Ground state of 19 particles with the Yukawa repulsion exp(−2r)/r on a sphere under gravity

19 identical classical particles lie on the sphere ρ² + z² = 1, each with the energy U = 10(1 + z) (ρ is the distance from the z axis). Each of the 171 pairs adds v = exp(−2r)/r, with r the straight-line distance. Enclose the lowest energy E₀ over all configurations.

Bounds are rounded outwards (lower ones down, upper ones up). Gaps come from the printed bounds.

The tangent in r² at r = 1.45 gives v ≥ 0.11194 − 0.035195r² (rounded outwards). All points lie in a ball of squared radius 1, so Σ_pairs r² ≤ 361, while U ≥ 0, and E₀ ≥ 6.4.

The best of 600 numerical descents (point group C1), with its particles grouped by place on the meridian, and with distances and energies from the unrounded positions:
particles | ρ | z | azimuths φ (°) | nearest r | ΣU | Σv within
10 | 0.79 to 0.86 | −0.61 to −0.51 | 0 38 75 110 144 182 219 254 289 325 | 0.45 to 0.49 | 44.178 | 9.302
7 | 0.44 to 0.56 | −0.9 to −0.83 | 7 59 109 159 212 264 316 | 0.41 to 0.43 | 9.918 | 9.129
2 | 0.18 to 0.19 | −0.982 | 18 197 | 0.373 | 0.350 | 1.274
Pairs between rows add 18.841 (1 with 2), 3.450 (1 with 3), 9.902 (2 with 3). The total, verified and rounded up, gives E₀ ≤ 106.35.

Let K(x, x′) = Σ_m K_m(s, s′) cos m(φ − φ′), s being the place on the meridian. If each K_m is a positive semidefinite form in a few functions of s, then Σ_ij K, with i = j included, is a sum of squares. Subtracting it and sharing the one-body terms among the pairs gives E₀ ≥ 171 min [v − 2K(x, x′) + W(x) + W(x′)] with W = [U − K(x, x)]/18. With functions adapted to the trial configuration above, a semidefinite program picks K at sampled positions, and the minimum is then bounded rigorously on small cells that cover all positions. Its dual, the relaxed optimum, is a pair distribution that no configuration need have. The table gives its (uncertified) particle count and mean z in zones cut midway between the rows above. Gaps are relative to 19a|v′(a)| = 32.9, with a = 0.447 the median nearest distance.
functions for m = 0, 1, … | relaxed optimum | lower bound | gap | seconds
5 2 1 | 7.58 at −0.6, 9.54 at −0.86, 1.88 at −0.97 | 86.0 | 62% | 5.9
6 4 2 2 | 9.01 at −0.58, 9.79 at −0.89, 0.2 at −0.96 | 95.6 | 33% | 9.6
8 6 5 4 2 2 | 9.54 at −0.58, 8.11 at −0.86, 1.35 at −0.99 | 103.39 | 9.0% | 9.8
11 9 8 6 6 4 3 2 1 | 9.01 at −0.55, 7.82 at −0.84, 2.17 at −0.97 | 105.74 | 1.9% | 28
13 12 11 10 9 8 7 6 5 4 3 1 | 9.47 at −0.55, 7 at −0.84, 2.53 at −0.97 | 105.74 | 1.9% | 44

Of the best kernel's gap of 0.61 (with shares from unrounded values), 12% is the trial's Σ_ij K, led by m = 0 (6%). Passing from sampled positions to whole cells loses 21%, and the rest is pairs above the minimum.

The number n of particles with z > cos(3π/4) ≈ −0.707 is 10 in the trial and 9.01 in the best kernel's relaxed optimum. Once n is fixed, pairs with two, one or no particles there can have separate minima. For n = 10 a new kernel gives 45 × 0.61422 + 90 × 0.61864 + 36 × 0.61717 ≥ 105.53. One more kernel is made for n = 0 to 9 together and one for n = 11 to 19 together (49 s in all), and each n takes the best bound from any kernel, the earlier ones included:
n | E, at least
0 | 105.74
1 | 105.75
2 to 3 | 105.76
4 to 9 | 105.77
10 | 105.76
11 | 105.78
12 | 105.83
13 | 105.89
14 | 105.94
15 | 106.00
16 | 106.05
17 | 106.11
18 | 106.16
19 | 106.21
No value of n is ruled out. In all, 105.74 ≤ E₀ ≤ 106.35, a gap of 1.9% against the tangent's 304%.